Consistent marginals for the spin-½ Heisenberg J₁–J₂ chain

Each site n ∈ ℤ has a spin Sₙ of length ½ (ħ = 1), and

H = Σₙ [−Sₙ·Sₙ₊₁ + 2 Sₙ·Sₙ₊₂].

Bound the ground-state energy per site, e, by requiring a cluster's density matrix to look translation invariant.

Gaps and percentages come from the printed, rounded numbers.

On S₁…S₅, sharing each term equally among its copies gives

K = −(1/4) (S₁·S₂ + S₂·S₃ + S₃·S₄ + S₄·S₅) + (2/3) (S₁·S₃ + S₂·S₄ + S₃·S₅),

whose translates add up to H. The sectors of K begin at −(9 + √370)/24 ≈ −1.1765 for total spin ½ (5 multiplets), −0.549 for 3/2 (4) and 0.25 for 5/2 (1). So e ≥ −1.177 (bounds are verified and rounded outwards). Averaged over translations, the true state has the same reduced density matrix (marginal) on S₁…S₄ and S₂…S₅, and minimizing ⟨K⟩ under that condition raises the bound to −1.009. To see what matters, each row below requires one more operator to have the same mean on all its copies in the cluster. Each was picked for its gain and simplicity, from up to 13 tried at that step.

operator | copies' means in the previous optimal density matrix | e ≥ | part of the full gain so far
Sₙ·Sₙ₊₂ | −0.50, −0.74, −0.50 | −1.021 | 93%
Sₙ·Sₙ₊₁ | 0.07, −0.01, −0.01, 0.07 | −1.009 | 100%

The multipliers of these conditions add terms that cancel between translates. Rounded, they give the certificate

K′ = −0.16 S₁·S₂ − 0.34 S₂·S₃ − 0.34 S₃·S₄ − 0.16 S₄·S₅ + 0.99 S₁·S₃ + 0.02 S₂·S₄ + 0.99 S₃·S₅.

The sectors of K′ begin at −1.010 for total spin ½, −1.004 for 3/2 and 0.25 for 5/2. So e ≥ −1.010. The last row's −1.009 uses the multipliers before rounding, in a separate certificate.

Matrix-product states of bond dimension χ give e ≤ −0.687 (χ = 2), −0.863 (χ = 4), −0.879 (χ = 8), −0.891 (χ = 16) and −0.893 (χ = 32). The best product state found has −0.516, so the correlation energy is about 0.377. The table's three lower bounds impose no condition, equal means for the terms of H, and equal marginals. The gap from the third to −0.893 is given relative to the correlation energy.

cluster | states | no condition | terms of H | marginals | gap | time
S₁S₂S₃ | 8 | −1.5 | −1.5 | −1.5 | 161% | 0.4 s
S₁…S₄ | 16 | −1.509 | −1.5 | −1.5 | 161% | 0.02 s
S₁…S₅ | 32 | −1.177 | −1.009 | −1.009 | 31% | 0.04 s
S₁…S₆ | 64 | −1.035 | −1.009 | −1.009 | 31% | 0.05 s
S₁…S₇ | 128 | −1.054 | −1.006 | −1.005 | 30% | 0.06 s
S₁…S₈ | 256 | −1.087 | −1.006 | −1.005 | 30% | 0.09 s
S₁…S₉ | 512 | −1.023 | −0.943 | −0.942 | 13% | 0.3 s
S₁…S₁₀ | 1024 | −0.983 | −0.943 | −0.941 | 13% | 4 s

Hence −0.941 ≤ e ≤ −0.893. The lower bound comes from the marginals on S₁…S₁₀, by a separate certificate that is not printed. On S₁…S₁₀, operators outside H close 4% of the gap left at −0.943.

uncertified mean | optimum on 5 spins | on 10 | trial state
Sₙ·Sₙ₊₁ | 0.016 | 0.012 | 0.016
Sₙ·Sₙ₊₂ | −0.496 | −0.464 | −0.439

The optimum has entropy 2.21 bits on S₁…S₅ but 2.42 on S₁…S₄, a drop that no translation-invariant state can have. On S₁…S₁₀ the drop is 0.31 bits.

With coefficient g on O = Sₙ·Sₙ₊₂, equal marginals within S₁…S₈ and freshly optimized trial states with χ ≤ 16 give:

g | e ≥ | e ≤ | product state | gap | ⟨O⟩ at the optimum | in the trial state
0.5 | −0.265 | −0.245 | −0.187 | 34% | −0.479 | −0.397
1 | −0.509 | −0.456 | −0.281 | 30% | −0.493 | −0.430
2 | −1.005 | −0.891 | −0.516 | 30% | −0.498 | −0.438
3 | −1.504 | −1.330 | −0.760 | 31% | −0.499 | −0.440
4 | −2.003 | −1.770 | −1.008 | 31% | −0.499 | −0.440